Ground-state bootstrap of a soft mode with two components

On the whole of ℝ², with ħ = 1, H = ½(p_x² + p_y²) + V and
  V = 3(x² + y²) + 0.5(x² + y²)² + 0.5x²y² + 0.1(x² + y²)³.
Bound the ground energy E₀ on both sides.

Bounds, including derived ones, are rounded outwards (lower ones down, upper ones up). Widths and growth factors come from the printed numbers, and keep two significant digits.

Expanded, V = 0.1x⁶ + 0.3x⁴y² + 0.3x²y⁴ + 0.1y⁶ + 0.5x⁴ + 1.5x²y² + 0.5y⁴ + 3x² + 3y². The ground state is invariant under y → −y, x → −x and (x, y) → (y, x). The partial derivatives of V are
  V_x = 0.6x⁵ + 1.2x³y² + 0.6xy⁴ + 2x³ + 3xy² + 6x
  V_y = 0.6x⁴y + 1.2x²y³ + 0.6y⁵ + 3x²y + 2y³ + 6y
Stationarity, ⟨[H, O]⟩ = 0, gives
  O = xp_x: ⟨p_x²⟩ = 0.6⟨x⁶⟩ + 1.2⟨x⁴y²⟩ + 0.6⟨x²y⁴⟩ + 2⟨x⁴⟩ + 3⟨x²y²⟩ + 6⟨x²⟩
So E₀ = ⟨ε⟩, with ε = 0.4x⁶ + 1.2x⁴y² + 1.2x²y⁴ + 0.4y⁶ + 1.5x⁴ + 4.5x²y² + 1.5y⁴ + 6x² + 6y².

Every state has ⟨O†O⟩ ≥ 0, and the ground state also has ⟨O†[H, O]⟩ ≥ 0, as O cannot lower its energy. For O = ∂_x + W, with a polynomial W, these are ⟨P⟩ ≥ 0 and ⟨N⟩ ≥ 0, where
  P = xV_x + W² − W_x, N = ½V_xx − 2WV_x + 0.5|∇W|², and likewise in the other variables.

From below:
  O = ∂_x + 2.6x + 0.2x³ + 0.3xy²: P₁ = 0.64x⁶ + 1.32x⁴y² + 0.69x²y⁴ + 3.04x⁴ + 4.56x²y² + 12.16x² − 0.3y² − 2.6
  O = ∂_y + 2.6y + 0.3x²y + 0.2y³: P₂ = 0.69x⁴y² + 1.32x²y⁴ + 0.64y⁶ + 4.56x²y² + 3.04y⁴ − 0.3x² + 12.16y² − 2.6
  ε − 0.505P₁ − 0.505P₂ = 0.0768x⁶ + 0.18495x⁴y² + 0.18495x²y⁴ + 0.0768y⁶ − 0.0352x⁴ − 0.1056x²y² − 0.0352y⁴ + 0.0107x² + 0.0107y² + 2.626
This equals 2.626 + Σ vᵀGv, where the positive pivots of G's Gaussian elimination show that it is a sum of squares:
  v = (xy², x³, x), G = [0.18495, −0.007525, −0.0228; −0.007525, 0.0768, −0.0176; −0.0228, −0.0176, 0.0107], pivots ≈ 0.18, 0.076, 0.0034
  v = (y³, x²y, y), G = [0.0768, 0, −0.0176; 0, 0.2, −0.03; −0.0176, −0.03, 0.0107], pivots ≈ 0.077, 0.20, 0.0022
Hence E₀ ≥ 2.626.

From above:
  O = ∂_x + 2.9x: N₃ = −3.48x⁶ − 6.96x⁴y² − 3.48x²y⁴ − 10.1x⁴ − 15.6x²y² + 0.3y⁴ − 31.8x² + 1.5y² + 7.205
  O = ∂_y + 2.9y: N₄ = −3.48x⁴y² − 6.96x²y⁴ − 3.48y⁶ + 0.3x⁴ − 15.6x²y² − 10.1y⁴ + 1.5x² − 31.8y² + 7.205
  −ε − 0.19N₃ − 0.19N₄ = 0.2612x⁶ + 0.7836x⁴y² + 0.7836x²y⁴ + 0.2612y⁶ + 0.362x⁴ + 1.428x²y² + 0.362y⁴ − 0.243x² − 0.243y² − 2.7379
This equals −2.777 + Σ vᵀGv:
  v = (y², x², 1), G = [0.504, 0.494, −0.132; 0.494, 0.504, −0.132; −0.132, −0.132, 0.0391], pivots ≈ 0.50, 0.020, 0.0042
  v = (xy², x³, x), G = [1.5636, −0.4082, 0.11; −0.4082, 0.2612, −0.071; 0.11, −0.071, 0.021], pivots ≈ 1.6, 0.15, 0.0017
  v = (y³, x²y, y), G = [0.2612, −0.39, −0.071; −0.39, 1.6, 0.11; −0.071, 0.11, 0.021], pivots ≈ 0.26, 1.0, 0.0017
Hence E₀ ≤ 2.777.

Give weight 1 to x and y and weight 3 to each momentum. Both conditions, for all O up to a total weight, and stationarity, for products of two such O, form a semidefinite program in the moments. Its least and greatest ⟨H⟩ bound E₀, and its duals are checked exactly. The width between the bounds is relative to the zero-point energy, E₀ − min V ≈ 2.64.

constraints | free moments | lower | upper | width | seconds
⟨V⟩ with position moments only | 5 | 0 | none | — | 0.02
weight 3, without ⟨O†[H, O]⟩ ≥ 0 | 5 | 2.6330 | none | — | 0.03
weight 3 (12 operators) | 7 | 2.6330 | 2.669 | 0.014 | 0.05
weight 4 (21 operators) | 12 | 2.63755 | 2.63871 | 4.4×10⁻⁴ | 0.1
weight 5 (33 operators) | 18 | 2.638397 | 2.6384204 | 8.9×10⁻⁶ | 0.1
weight 6 (51 operators) | 24 | 2.63841199 | 2.63841224 | 9.5×10⁻⁸ | 0.2

Trial states give E₀ ≤ 2.6397 (Hartree product) and E₀ ≤ 2.63841208 (44 oscillator states a variable). The bootstrap's upper bound passes the first at weight 4.

With constraints left out at weight 4, each bound's distance from the opposite end of the best interval, [2.63841199, 2.63841208], grows by the factor in brackets:

restriction | lower | upper
momenta appear in no product | 2.6330 (×6.3) | 2.669 (×100)
no O above weight 3 mixes variables | 2.6330 (×6.3) | 2.660 (×72)
⟨O†O⟩ only without momenta | 1.43 (×1400) | 2.76 (×410)
⟨O†[H, O]⟩ ≥ 0 only to weight 3, stationarity kept | 2.6330 (×6.3) | 2.63871 (×1.0)
⟨O†O⟩ only to weight 3 | 2.6330 (×6.3) | 2.669 (×100)

The same constraints bound other means. The further columns are uncertified.

mean of | certified at weight 4 | a loose optimum at weight 3, without ⟨O†[H, O]⟩ ≥ 0 | Hartree product state
x² | [0.17714, 0.17750] | 0.1779 | 0.18
x²y² | [0.03010, 0.03094] | 0.031 | 0.031
x⁴ | [0.0916, 0.0933] | 0.09514 | 0.091
p_x² | [1.4115, 1.4129] | 1.41 | 1.41

The loose optimum has ⟨x⁴⟩/⟨x²⟩² = 3.01, while the true ratio is in [2.907, 2.974]. The covariance of x² and y² is in [−0.00141, −0.00043], so they are anticorrelated. The variance of x is at least 0.177, so the dipole sum rule makes its polarizability at least 4 × 0.177² ≥ 0.125.